How many s, p, d, f and g electrons does Fm³⁰⁺ have?

The fermium ion Fm³⁰⁺ has 70 electrons and a fixed nucleus, with H = Σᵢ(−½∇ᵢ² − 100/rᵢ) + W (continuum, nonrelativistic, atomic units), where W sums 1/rᵢⱼ over 2415 pairs. Let n count the electrons with orbital angular momentum l. Bound ⟨n⟩ in an exact ground state, of energy E.

Bounds are rounded outwards (lower ones down, upper ones up). The gap and percentages come from the printed numbers.

The Hartree–Fock determinant [Xe] 4f¹⁴ 5d² ³F gives E ≤ −30905. So for any number t, a lower bound L on H + tn gives, in the ground state, t⟨n⟩ ≥ L − E ≥ L + 30905. Smearing the 70 electrons to Gaussians of width s lowers their repulsion, and their difference from a screening charge (charges q shaped like exp(−r²/a²)) has a positive Coulomb energy. Dropping that square gives Onsager's inequality W ≥ Σᵢu(rᵢ) − D, with u(r) = maxₛ[Σq erf(r/√(a² + s²))/r − 1/(√(2π)s)] and D = ΣΣqq′/√(π(a² + a′²)). That leaves independent electrons, whose lowest levels we add up. At t = 0, (q, a) = (3.1, 0.019), (12.3, 0.067), (29.6, 0.19), (24.7, 0.42) gives D ≤ 9522.15 (the unrounded sum of self-energies near 202, 901, 1840, 580 and cross terms near 618, 542, 206, 2039, 806, 1790). At a few radii, with one term for each Gaussian and the smeared electron's self-energy last, adding the terms as rounded:

r | best s | u(r) | screened charge 100 − ru
0.01 | 0.011 | 149 + 203 + 175 + 66 − 36 = 557 | 94.4
0.02 | 0.013 | 121 + 198 + 175 + 66 − 31 = 529 | 89.4
0.05 | 0.022 | 61.1 + 168.3 + 170.7 + 66.0 − 18.1 = 448.0 | 77.6
0.1 | 0.035 | 31.0 + 115.5 + 158.6 + 64.9 − 11.4 = 358.6 | 64.1
0.2 | 0.059 | 15.5 + 61.4 + 125.0 + 61.2 − 6.8 = 256.3 | 48.7
0.5 | 0.15 | 6.20 + 24.60 + 58.99 + 43.83 − 2.66 = 130.96 | 34.5
1 | 0.37 | 3.10 + 12.30 + 29.58 + 24.42 − 1.08 = 68.32 | 31.7

Lower bounds on the filled levels of −½∇² − 100/r + u are 1s² −4457.97, 2s² −820.21, 2p⁶ −799.10, 3s² −238.87, 3p⁶ −227.89, 3d¹⁰ −206.80, 4s² −87.02, 4p⁶ −81.67, 4d¹⁰ −71.49, 4f¹⁴ −57.26, 5s² −41.21, 5p⁶ −38.80, 5d² −34.34, so E ≥ −21828.54 − 9522.15 ≥ −31351. That gap, 446 or 1.4% of the upper bound's size, gets divided by t, so t can't be small, while a large t distorts the atom.

The term tn shifts every level of one l by t, so t > 0 bounds the count from below and t < 0 from above. Each time the screening is refitted and the levels are refilled. An l that the determinant leaves empty is only lowered. The table has the best t of a round series, and, if that gives information, a smaller and a larger one.

l | t | L | count
s | 100 | −30631 | ≥ 2.7
s | 200 | −30031 | ≥ 4.3
s | 500 | −28815 | ≥ 4.1
s | −30 | −31705 | ≤ 26.7
s | −70 | −32449 | ≤ 22.1
s | −150 | −35169 | ≤ 28.5
p | 100 | −29809 | ≥ 10.9
p | 200 | −28609 | ≥ 11.4
p | 500 | −26743 | ≥ 8.3
p | −30 | −32131 | ≤ 40.9
p | −70 | −33451 | ≤ 36.4
p | −150 | −37350 | ≤ 43.0
d | 20 | −30940 | ≥ −1.8 (no information)
d | 50 | −30384 | ≥ 10.4
d | 100 | −29884 | ≥ 10.2
d | −20 | −31911 | ≤ 50.3
d | −50 | −32884 | ≤ 39.6
d | −100 | −35101 | ≤ 42.0
f | 20 | −31071 | ≥ −8.3 (no information)
f | 50 | −30891 | ≥ 0.2
f | 100 | −30891 | ≥ 0.1
f | −30 | −31973 | ≤ 35.6
f | −70 | −33099 | ≤ 31.4
f | −150 | −36396 | ≤ 36.7
g | −20 | −31394 | ≤ 24.5
g | −50 | −31789 | ≤ 17.7
g | −100 | −33258 | ≤ 23.6

With the p levels raised by 200, (q, a) = (2.7, 0.018), (10.4, 0.06), (29.1, 0.17), (27.6, 0.46) gives D ≤ 9176.13 and, per electron, the lower bounds 1s² −4466.16, 2s² −827.21, 2p⁶ −606.24, 3s² −244.97, 3d¹⁰ −213.16, 4s² −91.57, 4d¹⁰ −76.19, 4f¹⁴ −62.20, 5s² −42.95, 5d¹⁰ −35.97, 3p⁶ −34.08, 5f⁴ −30.09, so H + tn ≥ −19432.00 − 9176.13 ≥ −28609. Compared with t = 0, the filling has 8 more in 5d and 4 more in 5f, with 6 fewer in 4p and 6 fewer in 5p. Hence the p count is ≥ (−28609 + 30905)/200 ≥ 11.4.

With the d levels lowered by 50, (q, a) = (3.4, 0.02), (15.3, 0.074), (29.4, 0.22), (21.5, 0.66) gives D ≤ 8511.52 and, per electron, the lower bounds 1s² −4476.81, 2s² −839.50, 2p⁶ −818.17, 3d¹⁰ −276.40, 3s² −258.19, 3p⁶ −247.29, 4d¹⁰ −135.64, 4s² −100.69, 4p⁶ −95.45, 5d¹⁰ −90.95, 6d¹⁰ −73.56, 4f⁴ −72.70, so H + tn ≥ −24372.14 − 8511.52 ≥ −32884. Compared with t = 0, the filling has 8 more in 5d and 10 more in 6d, with 10 fewer in 4f, 2 fewer in 5s and 6 fewer in 5p. Hence the d count is ≤ (−32884 + 30905)/(−50) ≤ 39.6.

With the g levels lowered by 50, (q, a) = (3.7, 0.021), (15.2, 0.076), (29.7, 0.23), (21.4, 0.53) gives D ≤ 8887.52 and, per electron, the lower bounds 1s² −4471.90, 2s² −834.41, 2p⁶ −813.07, 3s² −251.76, 3p⁶ −240.95, 3d¹⁰ −220.38, 4s² −94.23, 4p⁶ −88.98, 4d¹⁰ −79.16, 5g¹⁸ −74.80, 6g⁶ −66.14, so H + tn ≥ −22901.24 − 8887.52 ≥ −31789. Compared with t = 0, the filling has 18 more in 5g and 6 more in 6g, with 14 fewer in 4f, 2 fewer in 5s, 6 fewer in 5p and 2 fewer in 5d. Hence the g count is ≤ (−31789 + 30905)/(−50) ≤ 17.7.

Taking the best rows, and that each count lies between 0 and 70:

l | determinant | certified
s | 2 + 2 + 2 + 2 + 2 | 4.3 to 22.1
p | 6 + 6 + 6 + 6 | 11.4 to 36.4
d | 10 + 10 + 2 | 10.4 to 39.6
f | 14 | 0.2 to 31.4
g | 0 | 0.0 to 17.7

The lower bounds account for 26.3 of the 70 electrons, or 38%. The table shows a positive mean count for s, p, d and f, and leaves that open for g.